18 free fermions in a dodecomino

· · · A ·
· · B C D
E F G H I
J K L · ·

A to L are unit squares. Spinless fermions fill the lowest 18 levels λₙ of the continuum −∇² in their union, which has hard walls. Bound each level and the total energy. Which level is sin πx sin πy?

Bounds are rounded outwards (lower ones down, upper ones up). Gaps and percentages come from the printed bounds.

With area 12, the Li–Yau bound on the sum is 2π×18²/12 ≥ 169.6. Cutting the region into rectangles, and freeing each side that isn't entirely wall, lowers every level. A rectangle's levels are π² times the sum of (half-waves/length)² along x and y:

piece | size | hard on | levels/π²
A | 1×1 | left, right, top | 1 + (1/2)² = 5/4; too high: 1 + (3/2)² = 13/4
BGL | 1×3 | bottom, top | 0 + (1/3)² = 1/9; 0 + (2/3)² = 4/9; 0 + 1 = 1; 1 + (1/3)² = 10/9; 1 + (2/3)² = 13/9; 0 + (4/3)² = 16/9; too high: 1 + 1 = 2
CDHI | 2×2 | right, bottom | (1/4)² + (1/4)² = 1/8; (1/4)² + (3/4)² = 5/8; (3/4)² + (1/4)² = 5/8; (3/4)² + (3/4)² = 9/8; (1/4)² + (5/4)² = 13/8; (5/4)² + (1/4)² = 13/8; too high: (3/4)² + (5/4)² = 17/8
EFJK | 2×2 | left, bottom, top | (1/4)² + (1/2)² = 5/16; (3/4)² + (1/2)² = 13/16; (1/4)² + 1 = 17/16; (3/4)² + 1 = 25/16; (5/4)² + (1/2)² = 29/16; too high: (1/4)² + (3/2)² = 37/16

Hard partitions raise every level:

piece | size | levels/π²
A, B | 1×1 | 1 + 1 = 2; too high: 1 + 2² = 5
CDHI | 2×2 | (1/2)² + (1/2)² = 1/2; (1/2)² + 1 = 5/4; 1 + (1/2)² = 5/4; 1 + 1 = 2; (1/2)² + (3/2)² = 5/2; (3/2)² + (1/2)² = 5/2; too high: 1 + (3/2)² = 13/4
EFGJKL | 3×2 | (1/3)² + (1/2)² = 13/36; (2/3)² + (1/2)² = 25/36; (1/3)² + 1 = 10/9; 1 + (1/2)² = 5/4; (2/3)² + 1 = 13/9; 1 + 1 = 2; (4/3)² + (1/2)² = 73/36; (1/3)² + (3/2)² = 85/36; (2/3)² + (3/2)² = 97/36; (4/3)² + 1 = 25/9; too high: (5/3)² + (1/2)² = 109/36

Crouzeix–Raviart levels μₙ on triangles of diameter at most h give 1/λₙ ≤ 1/μₙ + (0.1893h)² (Liu). This proves λ₂₃ ≥ 30.4, which lets the Lehmann–Goerisch method turn 22 piecewise polynomial Ritz functions into lower bounds. Level by level, there are four lower bounds and two upper ones:

n | ≥ cut | ≥ enclosing 5×4 box | ≥ Liu | ≥ Lehmann | ≤ Ritz | ≤ partitioned
1 | 1.09 | 1.01 | 2.83 | 2.8724 | 2.8725 | 3.57
2 | 1.23 | 2.19 | 3.65 | 3.6734 | 3.6735 | 4.94
3 | 3.08 | 2.86 | 5.81 | 5.8774 | 5.8775 | 6.86
4 | 4.38 | 4.04 | 7.43 | 7.5004 | 7.5005 | 10.97
5 | 6.16 | 4.16 | 9.01 | 9.1491 | 9.1492 | 12.34
6 | 6.16 | 5.94 | 10.65 | 10.7808 | 10.7809 | 12.34
7 | 8.01 | 6.02 | 11.84 | 11.9808 | 11.9810 | 12.34
8 | 9.86 | 6.93 | 12.12 | 12.2920 | 12.2921 | 14.26
9 | 10.48 | 7.13 | 13.69 | 13.8862 | 13.8863 | 19.74
10 | 10.96 | 8.78 | 14.36 | 14.5841 | 14.5842 | 19.74
11 | 11.10 | 9.10 | 16.09 | 16.3593 | 16.3595 | 19.74
12 | 12.33 | 10.26 | 18.69 | 19.0756 | 19.0760 | 19.74
13 | 14.25 | 10.48 | 19.35 | 19.7391 | 19.7393 | 20.02
14 | 15.42 | 11.44 | 19.96 | 20.3055 | 20.3063 | 23.31
15 | 16.03 | 11.86 | 21.17 | 21.6040 | 21.6048 | 24.68
16 | 16.03 | 12.33 | 22.27 | 22.7380 | 22.7398 | 24.68
17 | 17.54 | 13.42 | 23.57 | 24.0738 | 24.0777 | 26.60
18 | 17.88 | 14.82 | 24.94 | 25.5564 | 25.5613 | 27.42

Below, bracketing sums the cut and partitioned columns, and the finer Liu row and the last row sum theirs. The other rows are separate runs. Rows with a polynomial degree use Lehmann–Goerisch and Ritz, on meshes that are plain or graded towards the re-entrant corners. Liu's totals are compared with the last upper bound.

method | size | total ≥ | total ≤ | gap/upper | time
bracketing | 4 and 4 pieces | 181 | 304 | 40% | –
Liu, h = 0.50 | 270 edges | 206.8 | – | 21% | 60 ms
Liu, h = 0.13 | 4536 edges | 257.4 | – | 1.8% | 0.7 s
degree 2 | 79 functions | no bound, as Ritz value 22 is 35.41 | 292.4 | – | 7 ms
degree 3 | 190 functions | 235 | 265 | 11% | 30 ms
degree 3, graded | 598 functions | 249 | 264 | 5.7% | 70 ms
degree 5, graded | 2876 functions | 262.048 | 262.063 | 0.0057% | 0.3 s

The function sin πx sin πy vanishes on every grid line, so 2π² = 19.739… is an exact level. Only the enclosure of λ₁₃ contains it, so it is that level, and simple. It has 12 nodal domains, where Courant's theorem allows 13.